Lower bounds from smaller clusters, for charges (−1, −1, −1, −1, +4) of masses (5, 3, 3, 3, 1) in a plane

Five point charges move in a continuous plane, with H = Σ pᵢ²/2mᵢ + Σᵢ<ⱼ qᵢqⱼ/rᵢⱼ and ħ = 1. Particles 1 to 5 have charges −1, −1, −1, −1, +4 and masses 5, 3, 3, 3, 1. E is the bottom of the spectrum, at zero total momentum. No exclusion principle is imposed, as if identical particles were bosons or all had different internal states. Labels such as 15 name groups of particles. Bound E by splitting H.

Bounds are rounded outwards (lower ones down, upper ones up). Gaps, and percentages of them, come from the printed numbers.

If H is split into pieces, E is at least the sum of their ground energies. An attraction −g/r with kinetic energy νk²/2, where the momentum k is conjugate to the separation, has the ground energy −2g²/ν. An isolated pair has ν = 1/mᵢ + 1/mⱼ:
attracting pairs | g | ν | energy alone
15 | 4 | 1.2 | −80/3
25, 35, 45 | 4 | 4/3 | −24

Drop the repulsions (12, 13, 14, 23, 24, 34) and divide each particle's kinetic energy equally among its attractions. Rounded down, the pairs get ν₁₅ = 0.45; ν₂₅ = ν₃₅ = ν₄₅ = 7/12, so E ≥ −2[16/0.45 + 3 × 16/(7/12)] ≥ −235.69. Better, particle 5 gives 0.35 to 15, 0.22 to 25, 0.22 to 35 and 0.21 to 45. Then ν₁₅ = 0.55; ν₂₅ = ν₃₅ = 0.5533; ν₄₅ = 0.5433, and E ≥ −2[16/0.55 + 2 × 16/0.5533 + 16/0.5433] ≥ −232.76.

At zero total momentum p₁ can be eliminated, and any combination Σcₙpₙ with cⱼ − cᵢ = 1 (and c₁ = 0) is conjugate to the separation of i and j. A semidefinite program picks
k₁₅ = 0.512p₂ + 0.512p₃ + 0.512p₄ + p₅, ν₁₅ = 0.79
k₂₅ = −0.607p₂ + 0.007p₃ + 0.007p₄ + 0.393p₅, ν₂₅ = 0.881
k₃₅ = 0.007p₂ − 0.607p₃ + 0.007p₄ + 0.393p₅, ν₃₅ = 0.881
k₄₅ = 0.007p₂ + 0.007p₃ − 0.607p₄ + 0.393p₅, ν₄₅ = 0.881
To three decimals, Σνk² is 0.532p₂² + 0.532p₃² + 0.532p₄² + 1.198p₅² + 0.399p₂·p₃ + 0.399p₂·p₄ + 0.398p₂·p₅ + 0.399p₃·p₄ + 0.398p₃·p₅ + 0.398p₄·p₅, and twice the kinetic energy is 0.533p₂² + 0.533p₃² + 0.533p₄² + 1.2p₅² + 0.4p₂·p₃ + 0.4p₂·p₄ + 0.4p₂·p₅ + 0.4p₃·p₄ + 0.4p₃·p₅ + 0.4p₄·p₅. Unrounded, the latter minus the former is positive semidefinite. So E ≥ −2[16/0.79 + 3 × 16/0.881] ≥ −149.48.

A triple can also keep part of a repulsion. Each takes a positive part of the kinetic form, which fixes its three ν (rounded here, with their shares of the isolated values; the rest of each is spent in triples that lack that pair). Its energy is at least inf (hφ)/φ for its Hamiltonian h and any φ > 0 (Barta). Here log φ is a polynomial of 255 terms in compactified distances, and Bernstein expansions verify the infimum. With optimized shares:
125 (and likewise 135, 145): potential −(4/3)/r₁₅ − 1.52/r₂₅ + 1/r₁₂, with ν₁₅ = 0.3376 (28%), ν₂₅ = 0.4306 (32%), ν₁₂ = 0.1091 (20%). Its pair 25 alone would have −10.73, and the triple is above −15.377.
235 (and likewise 245, 345): potential −1.24/r₂₅ − 1.24/r₃₅ + 1/r₂₃, with ν₂₅ = 0.3372 (25%), ν₃₅ = 0.3372 (25%), ν₂₃ = 0.1079 (16%). Its pair 25 alone would have −9.120, and the triple is above −12.146.
So E ≥ −3 × 15.377 − 3 × 12.146 ≥ −82.57.

From above, 300 correlated Gaussians give E ≤ −73.45, in ball arithmetic. Relative to that energy:
pieces | E ≥ | gap | seconds
pairs, equal shares | −235.69 | 221% | –
pairs, tuned shares | −232.76 | 217% | –
pairs, mixed momenta | −149.48 | 104% | 0.03
triples | −82.57 | 12% | 140
Thus −82.57 ≤ E ≤ −73.45, from the row for triples. Triples close 88% of the gap that pairs leave.

The rest is uncertified. The triples' own trial energies add up to −81.73, so up to about 9.2% of their gap comes from bounding them, and the rest from the splitting. With the repulsions dropped, the best triples would give about −144. In the Gaussian state the repulsion is 25.0 (12, 13, 14) and 21.9 (23, 24, 34), or 62% of the pairs' gap of 76.03. Each triple's mean in that state exceeds its bound. The last column is the loss, relative to |E|, of the best splitting without that triple and its copies.
triple | mean | excess, over all copies | loss without it
125 (×3) | −13.797 | 4.740 | 41%
235 (×3) | −10.687 | 4.377 | 35%

The relaxations' optimal ⟨1/r⟩, beside the Gaussian state's:
pairs | coupling | pairs' optimum | triples' optimum | Gaussians
12, 13, 14 | +1 | dropped | 7.1 | 8.33
15 | −4 | 20.3 | 14 | 13.8
23, 24, 34 | +1 | dropped | 6.1 | 7.29
25, 35, 45 | −4 | 18.2 | 12 | 11.5